Choosing moments to bound the energy of a seven-site cluster with 14 bonds in the Hubbard model

The seven sites have one orbital each, and the 14 bonds are 1–2–…–7, 1–5, 1–7, 2–7, 3–5, 3–6, 3–7, 4–6 and 5–7. The Hamiltonian is H = −t Σ hᵢⱼ + U Σ nᵢ↑nᵢ↓, where hᵢⱼ = Σσ (c†ᵢσ cⱼσ + h.c.) hops along a bond. Here t = 1 and U = 6, so energies are in units of t.

E₀ is the lowest energy of this finite lattice model with five electrons. Which of eight families of constraints raise a lower bound on it most cheaply?

Bounds are rounded outwards (lower ones down, upper ones up), and in the table of candidates, shares between 1.5% and 2% are rounded down. Unless stated otherwise, gaps and percentages come from the printed numbers.

The one-electron levels are −4.181, −1.306, 0, 0.512, 1.231, 1.743 and 2, so five free electrons leave an open shell, with one in the orbital at 0, at a total of −10.97. With the interaction, the best determinant found gives E₀ ≤ −6.879, and a Lanczos vector of spin 1/2 over 735 determinants gives E₀ ≤ −7.904. Their difference, 1.025, serves as the correlation energy.

A ground state chosen with total Sᶻ = ½ makes the matrix ⟨A†B⟩ positive semidefinite for A, B in any list of operators, and has ⟨A†(Σnᵢ − 5)⟩ = ⟨A†(Sᶻ − ½)⟩ = 0, so the least ⟨H⟩ under these conditions is a lower bound. The first list has 1, cᵢσ, nᵢ, nᵢ↑nᵢ↓, cᵢ↑cᵢ↓, the spins Sᵢ and their adjoints. Operators that lead to an impossible sector are set to annihilate the state. Averaging over the symmetry (1↔2, 3↔5) leaves 178 unknown moments, and the bound is −10.973, which up to rounding is no better than dropping the interaction. No state has the optimal moments found. They make site 1 empty, single and double with probabilities p₀ = 0.080, p₁ = 0.920 and p₂ = 0.000, for which Cauchy–Schwarz limits √(⟨h₁₂⟩² + ⟨h₁₅⟩² + ⟨h₁₇⟩²) to √(8p₁)(√p₀ + √p₂) = 0.77, yet they have √(0.841² + 0.721² + 1.087²) = 1.55.

At site 1 the equations of motion are
  [c₁↑, H] = −c₂↑ − c₅↑ − c₇↑ + 6n₁↓c₁↑,
  [n₁↓c₁↑, H] = 6n₁↓c₁↑ − (n₁↓c₂↑ − S⁻₁c₂↓ + c†₂↓c₁↑c₁↓) − (n₁↓c₅↑ − S⁻₁c₅↓ + c†₅↓c₁↑c₁↓) − (n₁↓c₇↑ − S⁻₁c₇↓ + c†₇↓c₁↑c₁↓).
They suggest some of these eight candidates, each taken together with adjoints, spin-rotated images and i ↔ j:
- Hubbard operators: nᵢ↓cᵢ↑ on the 7 sites
- bond hops: c†ᵢσ cⱼσ′ on the 14 bonds
- spin-dressed electrons: Sᶻᵢcⱼ↑ + S⁻ᵢcⱼ↓ on the 14 bonds
- pair-dressed holes: c†ⱼ↓cᵢ↑cᵢ↓ on the 14 bonds
- exchange operators: Sᵢ·Sⱼ on the 14 bonds
- spin twists: Sᵢ×Sⱼ on the 14 bonds
- distant spin dressings: Sᶻᵢcₖ↑ + S⁻ᵢcₖ↓ on the 7 pairs i, k two bonds apart
- three-site density matrices: ρ ⪰ 0 on the 25 connected triples

Each round tries every candidate left. The table gives the share of the remaining gap that it closes, and in brackets the moments that it adds. Of those that close at least 2% and a third of the round's largest share, the best per added moment is kept. A row ends when its family is kept, and too large means over 3500 moments. We stop after six rounds. Figures for sets whose bounds aren't printed use unrounded values.

candidate | round 1 | round 2 | round 3 | round 4 | round 5 | round 6
Hubbard operators | 72% (74)
bond hops | 64% (662) | 30% (630) | 26% (570) | 8% (417)
spin-dressed electrons | 0% (567) | 69% (631) | 68% (901)
pair-dressed holes | 40% (466) | 16% (578) | 18% (843) | 19% (1068) | 28% (972)
exchange operators | 0% (151) | 0% (151) | 0.2% (145) | 1% (73) | 4% (124) | 4% (124)
spin twists | 0% (139) | 0% (139) | 0.2% (139) | <0.1% (94) | 1.7% (228) | 1% (228)
distant spin dressings | 0% (192) | 46% (240)
three-site density matrices | 54% (2273) | 47% (2199) | 36% (2135) | 23% (1682) | 22% (1513) | too large

round | added | moments | largest block | seconds for the kept set | E₀ ≥ | gap/correlation energy
1 | Hubbard operators | 252 | 14 | 0.09 | −8.774 | 85%
2 | distant spin dressings | 492 | 18 | 0.3 | −8.375 | 46%
3 | spin-dressed electrons | 1393 | 34 | 2.2 | −8.054 | 15%
4 | bond hops | 1810 | 46 | 4.6 | −8.042 | 13%
5 | pair-dressed holes | 2782 | 50 | 11 | −8.004 | 9.8%
6 | exchange operators | 2906 | 55 | 14 | −8.000 | 9.4%

The spin-dressed electrons work together with the Hubbard operators: they raise the bound by under 0.001 in round 1, but by 0.602 in round 2. Once the Hubbard operators are in, the gain from bond hops falls from 1.973 to 0.260. Leaving one family out of the final set multiplies its gap by 5.3 (Hubbard operators), 1.87 (distant spin dressings), 3.1 (spin-dressed electrons), 1.24 (bond hops), 1.38 (pair-dressed holes) and 1.04 (exchange operators).

Here are some uncertified moments of the optima found, beside the symmetry-averaged trial state's. Spin correlations are left out where the energy needn't fix them yet.

moment | round 1 | round 2 | round 6 | trial state
⟨n₁⟩ | 0.789 | 0.778 | 0.797 | 0.799
⟨n₃⟩ | 0.677 | 0.682 | 0.682 | 0.683
⟨n₄⟩ | 0.737 | 0.711 | 0.727 | 0.726
⟨n₆⟩ | 0.662 | 0.674 | 0.616 | 0.610
⟨n₇⟩ | 0.670 | 0.695 | 0.699 | 0.702
⟨n₁↑n₁↓⟩ | 0.020 | 0.029 | 0.037 | 0.040
⟨n₃↑n₃↓⟩ | 0.028 | 0.032 | 0.037 | 0.040
⟨n₄↑n₄↓⟩ | 0.021 | 0.031 | 0.033 | 0.035
⟨n₆↑n₆↓⟩ | 0.025 | 0.031 | 0.029 | 0.031
⟨n₇↑n₇↓⟩ | 0.026 | 0.035 | 0.040 | 0.042
⟨h₁₂⟩ | 0.682 | 0.658 | 0.592 | 0.573
⟨h₁₅⟩ | 0.735 | 0.659 | 0.677 | 0.673
⟨h₁₇⟩ | 0.796 | 0.868 | 0.882 | 0.902
⟨h₃₄⟩ | 0.757 | 0.787 | 0.679 | 0.667
⟨h₃₅⟩ | 0.435 | 0.386 | 0.303 | 0.288
⟨S₁·S₂⟩ | – | – | −0.039 | −0.008
⟨S₁·S₅⟩ | – | – | −0.029 | −0.019
⟨S₁·S₇⟩ | – | – | −0.202 | −0.215
⟨S₃·S₄⟩ | – | – | −0.098 | −0.095

The mean occupations per one-electron orbital, each rounded on its own, are:

level | round 1 | round 2 | round 6 | trial state
−4.181 | 1.945 | 1.904 | 1.871 | 1.869
−1.306 | 1.553 | 1.684 | 1.667 | 1.684
0.000 | 0.905 | 0.882 | 0.967 | 0.982
0.512 | 0.505 | 0.366 | 0.273 | 0.221
1.231 | 0.088 | 0.024 | 0.092 | 0.097
1.743 | 0.002 | 0.085 | 0.066 | 0.077
2.000 | 0.002 | 0.057 | 0.064 | 0.069

With the multipliers checked in interval arithmetic, the families kept give −8.000 ≤ E₀ ≤ −7.904. For other values of U, here is the bracket with the first list and Hubbard operators, and the share of it that one more family closes. Families that would need 1800 moments or more in the original model are left out.

U | −8 | −2 | 1 | 2 | 4 | 8 | 16
E₀ ≤ | −21.765 | −12.986 | −10.180 | −9.524 | −8.554 | −7.453 | −6.541
E₀ ≥ | −23.267 | −13.312 | −10.264 | −9.784 | −9.172 | −8.480 | −7.782
bond hops | 10% | 41% | 50% | 42% | 34% | 27% | 21%
spin-dressed electrons | 12% | 32% | 66% | 68% | 69% | 69% | 67%
pair-dressed holes | 27% | 42% | 38% | 28% | 19% | 14% | 12%
exchange operators | 0% | 0% | 0% | 0% | 0% | 0% | 0%
spin twists | 0% | 0% | 0% | 0% | 0% | 0% | 0%
distant spin dressings | 13% | 29% | 46% | 45% | 45% | 47% | 48%